Cutting a 15-site piece of the square lattice into fragments: lower bounds in the attractive Hubbard model

The sites, with one orbital each, lie on a square grid:

 1   2   3   4
 5   6   7   8   9
10  11      12  13
14  15

The 20 nearest-neighbour bonds are 1–2–3–4, 5–6–7–8–9, 10–11, 12–13, 14–15, 1–5, 2–6, 3–7, 4–8, 5–10, 6–11, 8–12, 9–13, 10–14 and 11–15. The Hamiltonian is H = −t Σ hᵢⱼ + U Σ nᵢ↑nᵢ↓, where hᵢⱼ = Σσ (c†ᵢσ cⱼσ + h.c.) hops along a bond. Here t = 1 and U = −4, so energies are in units of t.

We bound E₀, the lowest energy of this finite lattice model with 10 electrons, using interacting pieces of at most six sites.

Bounds are rounded outwards (lower ones down, upper ones up, after a tiny safety margin that can shift even round values). Gaps and percentages come from the printed numbers.

From above, the best determinant found gives −27.125 and a matrix-product state of bond dimension 200 gives E₀ ≤ −28.859, with a hopping energy of −14.7. For a lower bound, put xᵢ = nᵢ − 1 and qᵢ = xᵢ²/2. Since Σxᵢ = −5, the on-site terms equal −4Σqᵢ + 10, and any multiple μ(Σxᵢ + 5) can be subtracted. If H is cut into pieces, E₀ is at least the sum of their lowest eigenvalues, each taken over all electron numbers N and spins S (Anderson's bound).

Start with the bonds. Each term is shared equally among those of the 20 pieces that contain it. Here μ = −1.8, which leaves a constant of 19. Like pieces share a row.

piece | how many | N, S | energy ≥
−h₁₂ − 2q₁ − (4/3)q₂ + 0.9x₁ + 0.6x₂ | 5 | 0, 0 | −3.167
−h₂₃ − (4/3)(q₂ + q₃) + 0.6(x₂ + x₃) | 4 | 2, 0 | −2.775
−h₂₆ − (4/3)q₂ − q₆ + 0.6x₂ + 0.45x₆ | 5 | 2, 0 | −2.677
−h₄₈ − 2q₄ − q₈ + 0.9x₄ + 0.45x₈ | 3 | 2, 0 | −2.980
−h₉,₁₃ − 2(q₉ + q₁₃) + 0.9(x₉ + x₁₃) | 3 | 0, 0 | −3.801

So E₀ ≥ 19 − 5×3.167 − 4×2.775 − 5×2.677 − 3×2.980 − 3×3.801 = −41.663. The pieces' ground states disagree: ⟨q₂⟩ is 0.322 in {2, 6} but 0.500 in {1, 2} (the symmetry-averaged trial state has 0.399). Moving a little of a term to the piece where it contributes the higher energy raises the sum.

The next table tunes the shares, then adds a free-electron piece that spans the whole graph (its minimum is −Σ|one-electron levels|), and then lets overlapping pieces trade terms Sᵢ·Sⱼ, xᵢxⱼ and longer hops that cancel in the sum. Each entry has its own tuned μ.

pieces | how many | sites in each | equal | tuned | free piece | trades | gap/hopping energy | seconds
bonds | 20 | 2 | −41.27 | −39.69 | −35.15 | −35.15 | 43% | 2.2
stars (a site and its neighbours) | 15 | 3–5 | −35.67 | −32.49 | −32.23 | −31.38 | 17% | 7.0
connected triples | 37 | 3 | −38.53 | −35.83 | −33.61 | −32.61 | 26% | 14
squares | 6 | 4 | −32.94 | −32.22 | −32.02 | −31.83 | 20% | 1.4
connected sets of four | 64 | 4 | −36.33 | −31.77 | −31.71 | −31.06 | 15% | 120
fused squares (joined in pairs where they share a bond) | 5 | 4–6 | −30.91 | −30.22 | −30.22 | −30.10 | 8.4% | 15

For the fused squares, the three steps remove 34%, 0% and 6% of the equal shares' gap.

Here is a whole certificate on the fused squares, with the shares from the column “tuned” rounded. Here μ = −0.35, which leaves a constant of 11.75. A piece's slack is its mean in the trial state less its bound.

piece | copies | N, S | energy ≥ | slack
−0.7h₁₂ − 0.35h₁₅ − 0.5h₂₃ − 0.6h₂₆ − 0.1h₃₇ − 0.3h₅₆ − 0.25h₆₇ − 2.15q₁ − 3.65q₂ − 0.25q₃ − 0.55q₅ − 1.75q₆ + 0.2q₇ + 0.15(x₁ + x₂) + 0.1(x₃ + x₅ + x₇) + 0.05x₆ | 1 | 5, 1/2 | −5.669 | 0.232
−0.3(h₁₂ + h₆,₁₁) − 0.65h₁₅ − 0.25h₂₆ − 0.55h₅₆ − 0.4h₅,₁₀ − 0.1h₁₀,₁₁ − 1.85(q₁ + q₆) − 0.4q₂ − 3.65q₅ − 0.1q₁₀ + 0.05q₁₁ + 0.2x₁ + 0.05(x₂ + x₆) + 0.15x₅ + 0.1(x₁₀ + x₁₁) | 1 | 4, 0 | −5.329 | 0.204
−0.5h₂₃ − 0.15h₂₆ − (h₃₄ + h₄₈ + h₇₈) − 0.9h₃₇ − 0.75h₆₇ + 0.05q₂ − 3.75q₃ − 4q₄ − 0.25q₆ − 4.2q₇ − 1.95q₈ + 0.15x₂ + 0.25(x₃ + x₇ + x₈) + 0.35x₄ + 0.1x₆ | 1 | 6, 0 | −10.315 | 0.485
−0.15h₅₆ − 0.6h₅,₁₀ − 0.7h₆,₁₁ − 0.9h₁₀,₁₁ − (h₁₀,₁₄ + h₁₁,₁₅ + h₁₄,₁₅) + 0.2q₅ − 0.15q₆ − 3.9q₁₀ − 4.05q₁₁ − 4(q₁₄ + q₁₅) + 0.1x₅ + 0.15x₆ + 0.25(x₁₀ + x₁₁) + 0.35(x₁₄ + x₁₅) | 1 | 6, 0 | −11.057 | 0.154
−(h₈₉ + h₈,₁₂ + h₉,₁₃ + h₁₂,₁₃) − 2.05q₈ − 4(q₉ + q₁₂ + q₁₃) + 0.1x₈ + 0.35(x₉ + x₁₂ + x₁₃) | 1 | 2, 0 | −9.672 | 0.357

So E₀ ≥ 11.75 − 5.669 − 5.329 − 10.315 − 11.057 − 9.672 = −30.292. The slacks add up to 1.432, which is this certificate's gap up to rounding, and 34% of that lies in the piece on {2, 3, 4, 6, 7, 8}. The best entry in the table of all the cuts gives −30.10 ≤ E₀ ≤ −28.859.